Building the Kantorovich potential of five electrons on 9 sites of a simple cubic lattice

A finite lattice model has five electrons, at most one per site. The sites are A (1,0,0), B (0,0,1), C (1,1,1), D (2,1,1), E (1,2,1), F (2,2,1), G (1,0,2), H (1,1,2), J (1,1,4). The Coulomb pair energy 60/r is rounded to w = 60, 42, 35, 30, 27, 24, 21, 20, 19, 18, 15 at squared distances r² = 1, 2, 3, 4, 5, 6, 8, 9, 10, 11, 17. The mean occupations are ρ = A 0.4, B 0.4, C 0.5, D 0.6, E 0.4, F 0.5, G 0.7, H 0.6, J 0.9. A plan is a mixture of configurations (lists of occupied sites) with these means, and V is the least mean repulsion of any plan. No quantum state with these occupations has less.

The pair energies are
   B  C  D  E  F  G  H  J
A 42 42 35 27 24 30 27 15
B    42 27 27 21 42 35 18
C       60 60 42 42 60 20
D          42 60 35 42 19
E             60 27 42 19
F                24 35 18
G                   60 27
H                      30

Given any potential u on the sites, call a configuration's repulsion minus its sum of u its net energy. If c is the lowest of the 126 net energies, averaging gives V ≥ c + Σ u_i ρ_i. Start from the Fermi–Amaldi potential, 4/5 of Σ_{j≠i} w_ij ρ_j, rounded: u = A 106, B 114, C 158, D 135, E 134, F 122, G 123, H 147, J 70. The lowest is BDEHJ, with c = 301 − 114 − 135 − 134 − 147 − 70 = −299, so V ≥ −299 + 599.9 = 300.9.

If every lowest configuration has at most k electrons in a set S, but ρ(S) > k, raising u on S by δ gains δ(ρ(S) − k), until a fuller configuration ties. Each step scans many sets for an S with a large gain. It lists the configurations that are lowest, then one that ties with them soonest and its present net energy. A site written twice counts double, and is raised by 2δ.
1. S = CDGH has ρ = 2.4 but gets 2 from BDEHJ. ADEGH has 3 there, at 367 − 106 − 135 − 134 − 123 − 147 = −278, so δ = 21. Now u = (106, 114, 179, 156, 134, 122, 144, 168, 70), c = −341, V ≥ 309.3.
2. S = DFGHJ has ρ = 3.3 but gets 3 from ADEGH, BDEHJ. DEGHJ has 4 there, at 343 − 156 − 134 − 144 − 168 − 70 = −329, so δ = 12. Now u = (106, 114, 179, 168, 134, 134, 156, 180, 82), c = −377, V ≥ 312.9.
3. S = BCG has ρ = 1.6 but gets 1 from ADEGH, BDEHJ, DEGHJ. ACFGJ has 2 there, at 284 − 106 − 179 − 134 − 156 − 82 = −373, so δ = 4. Now u = (106, 118, 183, 168, 134, 134, 160, 180, 82), c = −381, V ≥ 315.3.
4. S = ABCDGHJ has ρ = 4.1 but gets 4 from ACFGJ, ADEGH, BCFGJ, BDEGH, BDEHJ, CFGHJ, DEGHJ. BCDGJ has 5 there, at 332 − 118 − 183 − 168 − 160 − 82 = −379, so δ = 2. Now u = (108, 120, 185, 170, 134, 134, 162, 182, 84), c = −389, V ≥ 315.5.
5. S = ABDFGHJ has ρ = 4.1 but gets 4 from ACFGJ, ADEGH, BCDGJ, BCFGJ, BDEGH, BDEHJ, CFGHJ, DEGHJ. BDFGH has 5 there, at 381 − 120 − 170 − 134 − 162 − 182 = −387, so δ = 2. Now u = (110, 122, 185, 172, 134, 136, 164, 184, 86), c = −397, V ≥ 315.7.
6. S = ACDDFHJ has ρ = 4.1 but gets at most 4 from ACFGJ, ADEGH, BCDGJ, BCFGJ, BDEGH, BDEHJ, BDFGH, CFGHJ, DEGHJ. ADGHJ has 5 there, at 320 − 110 − 172 − 164 − 184 − 86 = −396, so δ = 1. Now u = (111, 122, 186, 174, 134, 137, 164, 185, 87), c = −401, V ≥ 315.8.

The lowest configurations can now be mixed into ρ, and such a plan attains the bound:
probability | configuration | repulsion | sum of u
0.4 | ACFGJ | 42 + 24 + 30 + 15 + 42 + 42 + 20 + 24 + 18 + 27 = 284 | 685
0.2 | BDEHJ | 27 + 27 + 35 + 18 + 42 + 42 + 19 + 42 + 19 + 30 = 301 | 702
0.2 | DEGHJ | 42 + 35 + 42 + 19 + 27 + 42 + 19 + 60 + 27 + 30 = 343 | 744
0.1 | BCDHJ | 42 + 27 + 35 + 18 + 60 + 60 + 20 + 42 + 19 + 30 = 353 | 754
0.1 | BDFGH | 27 + 21 + 42 + 35 + 60 + 35 + 42 + 24 + 35 + 60 = 381 | 782
Hence V = 0.4·284 + 0.2·301 + 0.2·343 + 0.1·353 + 0.1·381 = 315.8, which is 59.41 below the mean field, Σ_{i<j} w_ij ρ_i ρ_j = 375.21. Relative to that 59.41, the gap was 25% initially, 11% after step 1, 0.84% after step 3 and 0.17% after step 5.